Five neutrons in the 0i13/2 shell with a hexadecapole force: bounds on the lowest I = 33/2 level

Five neutrons occupy one j = 13/2 orbit, a finite basis of 14 states. In MeV,
H = −n₀ − 0.44 n₂ + 0.28 n₄ + 0.38 n₆ − 0.19 n₈ − 0.3 n₁₀ + 0.49 n₁₂,
where n_J counts the pairs of angular momentum J = 0, 2, …, 12. The pair energies are those of a pure hexadecapole–hexadecapole attraction, rounded. Bound E, the lowest of the three levels with total spin I = 33/2.

Bounds are rounded outwards (lower ones down, upper ones up), and the certificate's collected terms down. Gaps and percentages come from the printed numbers.

⟨H⟩ depends only on the mean n_J ≥ 0, so minimizing it under any conditions that every state obeys bounds E from below. There are 5·4/2 = 10 pairs, so E ≥ 10·(−1) = −10. Written as a sum over pairs, I² fixes X = 6 n₂ + 20 n₄ + 42 n₆ + 72 n₈ + 110 n₁₀ + 156 n₁₂ at I(I + 1) + 5·3·j(j + 1) = 1155/4 + 2925/4 = 1020. These sum rules give −3.51, at n₀ = 8/11 and n₁₀ = 102/11.

The square of the rank-k multipole operator (k = 2, …, 13) can't be negative. Recoupled into pairs, it is G_k = 5 + 2 Σ R_k(J) n_J ≥ 0, with R_k(J) = −14{13/2 13/2 J; 13/2 13/2 k} (a 6j symbol). With v particles unpaired (the seniority), the quasi-spin Casimir gives n₀ = (5 − v)(11 − v)/28. The levels divide into 1 with v = 3 and 2 with v = 5, so n₀ ≤ 4/7.

Of these 13 inequalities the minimum violates six. Each step imposes the violated one that raises the bound most. Only the closest runners-up are named, and bounds come from the unrounded minima.
1. G₇ = 5 − (1385670 n₀ − 330429 n₂ − 177745 n₄ + 409149 n₆ − 465201 n₈ + 488675 n₁₀ + 155727 n₁₂)/692835 is −2.99 there. Imposing G₇ ≥ 0 gives E ≥ −2.94, at n₀ ≈ 0.1601, n₈ ≈ 1.642 and n₁₀ ≈ 8.198. In its place, G₂ (which was −2.5) would give −2.98, G₃ (which was −0.55) would give −3.40 and n₀ ≤ 4/7 would give −3.43.
2. G₂ = 5 + (260 n₀ + 213 n₂ + 115 n₄ − 6 n₆ − 106 n₈ − 125 n₁₀ + 13 n₁₂)/130 is −3.90 there. Imposing G₂ ≥ 0 gives E ≥ −2.26, at n₀ ≈ 0.0162, n₂ ≈ 1.27, n₁₀ ≈ 7.53 and n₁₂ ≈ 1.18. In its place, G₈ (which was −0.066) would give −2.92.
3. G₃ = 5 − (48620 n₀ + 31603 n₂ + 2105 n₄ − 19994 n₆ − 16654 n₈ + 10725 n₁₀ + 17303 n₁₂)/24310 is −0.85 there. Imposing G₃ ≥ 0 gives E ≥ −2.15, at n₀ ≈ 0.4790, n₂ ≈ 0.5744, n₈ ≈ 0.9334, n₁₀ ≈ 6.537 and n₁₂ ≈ 1.476. In its place, G₈ (which was −1.4) would give −2.20.
Now all 13 hold. For a certificate, subtract the conditions with rounded multipliers, collect terms, and give all 10 pairs the lowest coefficient:
H ≥ H − 0.2066 G₇ − 0.2734 G₂ − 0.129 G₃ − 0.009465 (X − 1020)
≥ 6.6093 − 0.8756 n₀ − 0.8756 n₂ − 0.1930 n₄ + 0.0109 n₆ − 0.8757 n₈ − 0.8757 n₁₀ − 0.8757 n₁₂
≥ 6.6093 − 10·0.8757 ≥ −2.15.
Leaving out one group at a time, the linear program falls to −2.94 without the even-rank G_k and to −2.61 without the odd-rank G_k, and can spare seniority.

Trial states in this sector bound E from above. The one of seniority 3, with n_J ≈ 0.57, 0.45, 0.39, 0.84, 1.40, 2.52, 3.82, gives E ≤ 0.51. One of greatest G₂, with n_J ≈ 0.42, 0.36, 0.77, 1.00, 1.29, 2.03, 4.13, gives E ≤ 1.19. The best I = 33/2 vector in 10 determinants (7 ms), with n_J ≈ 0.34, 0.55, 0.09, 0.69, 2.08, 3.01, 3.24, gives E ≤ 0.00. The best vector's excess of 2.15 MeV over −2.15 comes from the certificate's terms (multiplier times value in the unrounded state), led by 0.2734·2.37 for G₂ (30%), 0.8866·0.690 for n₆ (28%), 0.2066·2.74 for G₇ (26%), 0.129·1.96 for G₃ (12%) and 0.6827·0.0898 for n₄ (3%). The other 1% is rounding.

For O of the form a†a†a† (T1) or a†a†a (T2), the three-body terms of O†O + OO† ≥ 0 cancel, which leaves 34 matrix conditions on the n_J, of size ≤ 7. Step 3 violates twelve, above all T2 at rank 5/2. That one implies −11 n₀ + 30 n₂ + 155 n₄ + 3 n₆ + 97 n₈ − 59 n₁₀ + 12 n₁₂ ≥ 0, where step 3 has −265, and this cut alone gives −1.50. With all 34, a minimum (uncertified) has n_J ≈ 0.41, 0.68, 0.00, 0.14, 2.04, 4.05, 2.67.
conditions | E ≥ | gap | time
sum rules | −3.51 | 456% | <1 ms
linear program | −2.15 | 279% | 2 ms
+ T1 | −2.01 | 261% | 20 ms
+ T2 | −0.96 | 125% | 60 ms
Gaps to the upper bound are shares of the 0.77 MeV of binding below 0.77, the mean energy of all states. So −0.96 ≤ E ≤ 0.00 MeV, with the lower bound from the T2 row, whose own certificate isn't printed.

Nearby spins have these numbers of levels, two lower bounds and upper bound.
I | levels | linear program | + T1, T2 | E ≤
25/2 | 6 | −3.29 | −2.01 | −0.39
27/2 | 5 | −3.03 | −1.78 | −0.51
29/2 | 5 | −2.76 | −1.52 | −0.70
31/2 | 3 | −1.96 | −0.87 | 0.63
33/2 | 3 | −2.15 | −0.96 | 0.00
35/2 | 2 | −1.49 | −0.36 | 0.93
37/2 | 2 | −1.24 | −0.08 | 0.55
39/2 | 1 | −0.93 | 0.21 | 1.27
A further trial vector, of unrestricted spin, puts the ground state at or below −2.16. Run on all 22 possible spins, listed or not, the linear program leaves I ≤ 29/2 for it, the least bound among the rest being −2.15 at I = 33/2. Adding T1 and T2 leaves 3/2 ≤ I ≤ 23/2, the least bound among the rest being −2.01 at I = 25/2.